Exactly solvable pieces for the SU(5) Heisenberg model on the tetragonal lattice, J = (1/2, 1)

SU(5) spins, each with five colours, sit on the infinite tetragonal lattice (square layers in a simple stack). Its 3D cell has one site (A), and A(1,0,0) is A shifted by (1,0,0) cells. Each cell's three bonds form two symmetry classes:
class 1, J₁ = 1/2: A–A(1,0,0), A–A(0,1,0) (in a layer, making sheets)
class 2, J₂ = 1: A–A(0,0,1) (between layers, making chains)
H = Σ J Pᵢⱼ counts each bond once, and Pᵢⱼ swaps two sites' colours. Bound the ground-state energy per site, e.

Decimal bounds are rounded outwards (lower ones down, upper ones up). Gaps and percentages come from the printed numbers.

Let pₖ be the mean of ⟨P⟩ over class k. The classes have 2 and 1 bonds per site, so e = p₁ + p₂. An operator inequality on a small piece, averaged over its symmetry copies, constrains p₁ and p₂ in any state. Minimizing e under such constraints gives a lower bound. A piece's sites are numbered as listed. The sum C of all swaps within a set equals Σ (column − row) over the boxes of its Young diagram, which has at most five rows, and subsets' diagrams combine by the Littlewood–Richardson rule. Diagrams are given by row lengths, in the order of the C terms.

Single bonds allow −1 ≤ p₁, p₂ ≤ 1, so e ≥ −2, with the optimum p = (−1, −1).

Stars.
(a) On the six-arm star {A, A(1,0,0), A(−1,0,0), A(0,1,0), A(0,−1,0), A(0,0,1), A(0,0,−1)}, P₁₂+P₁₃+P₁₄+P₁₅+P₁₆+P₁₇ = C(1…7) − C(2…7) has minimum −4, at [2,2,1³] [2,2,1,1] (C = −9, −5) and [3,1⁴] [3,1³] (C = −7, −3), and next −3, for example at [2³,1] [2³] (C = −6, −3). Its bonds 1–2, 1–3, 1–4, 1–5 (class 1) and 1–6, 1–7 (class 2) give 4p₁ + 2p₂ ≥ −4, which the last optimum's −6 violates.
By p₂ ≥ −1 and (a), e = (1/2)p₂ + (1/4)(4p₁ + 2p₂) ≥ −1/2 − 1 = −3/2, now at p = (−1/2, −1).

Complete multipartite pieces gain nothing, as p = (−1/2, −1) still satisfies both inequalities kept for these pieces: 4p₁ ≥ −4, from equal weights on the square {A, A(1,1,0), A(1,0,0), A(0,1,0)} (opposite corners first); and 2p₁ + 2p₂ ≥ −4, from equal weights on the square {A, A(1,0,1), A(1,0,0), A(0,0,1)} (opposite corners first).

Trial states give upper bounds.
A group of n sites, antisymmetrized in n colours, has P = −1 inside. Between groups of n and m sites with s colours in common, ⟨P⟩ = s/(nm).
Colour {A, A(0,0,−1), A(0,0,−2)} with 1,2,3 and {A(0,0,1), A(0,0,2)} with 4,5, and repeat by (1,1,−1), (1,−1,0) and (0,1,2). Then p₁ = (8 × 0 + 2 × 1/3)/10 = 1/15 and p₂ = (3 × (−1) + 2 × 0)/5 = −3/5, so e ≤ −8/15 < −0.5333.
Colour {A, A(0,1,0), A(0,0,1), A(0,0,−1), A(0,1,−1)} with 1,2,3,4,5, and repeat by (1,0,0), (0,2,−1) and (0,1,2). Then p₁ = (2 × (−1) + 8 × 1/5)/10 = −1/25 and p₂ = (3 × (−1) + 2 × 1/5)/5 = −13/25, so e ≤ −14/25 = −0.56.
Random colours have e = 2/5, and the second state gains 24/25 on that.

Each row keeps the pieces above it, except in the last column. Gaps run from the exact fractions above to the −14/25 of the second state, relative to that gain.
pieces added | inequalities kept for these pieces (the strongest for each left side) | e ≥ | gap | e ≥ from these and single bonds
single bonds | 4 | −2.0000 | 150% | −2.0000
stars | 6 | −1.5000 | 98% | −1.5000
complete multipartite pieces | 2 | −1.5000 | 98% | −2.0000
Of the inequalities kept in all rows together, five aren't printed above, as no bound in the table needs them.

So −1.5000 ≤ e ≤ −0.5600. The second state leaves slack 12/25 in p₂ ≥ −1 and 14/5 in (a). Multiplied by 1/2 and 1/4, that is 26% and 74% of the gap of 47/50. With e ≤ −14/25, single bonds and the lettered inequalities force p₁ ≤ 0.440; p₂ ≤ 0.440.

With unweighted pieces alone, the bound depends on the number of colours as follows:
colours | inequalities that decide | e ≥
2 | 2p₁ + 2p₂ ≥ −1 (four-arm star) | −1/2
3 | 2p₁ + 2p₂ ≥ −2 (four-arm star) | −1
4 | p₂ ≥ −1 (bond); 4p₁ + 2p₂ ≥ −3 (six-arm star) | −5/4
5 | p₂ ≥ −1 (bond); 4p₁ + 2p₂ ≥ −4 (six-arm star) | −3/2
6 | p₂ ≥ −1 (bond); 4p₁ + 2p₂ ≥ −5 (six-arm star) | −7/4
8 | p₁ ≥ −1 (bond); p₂ ≥ −1 (bond) | −2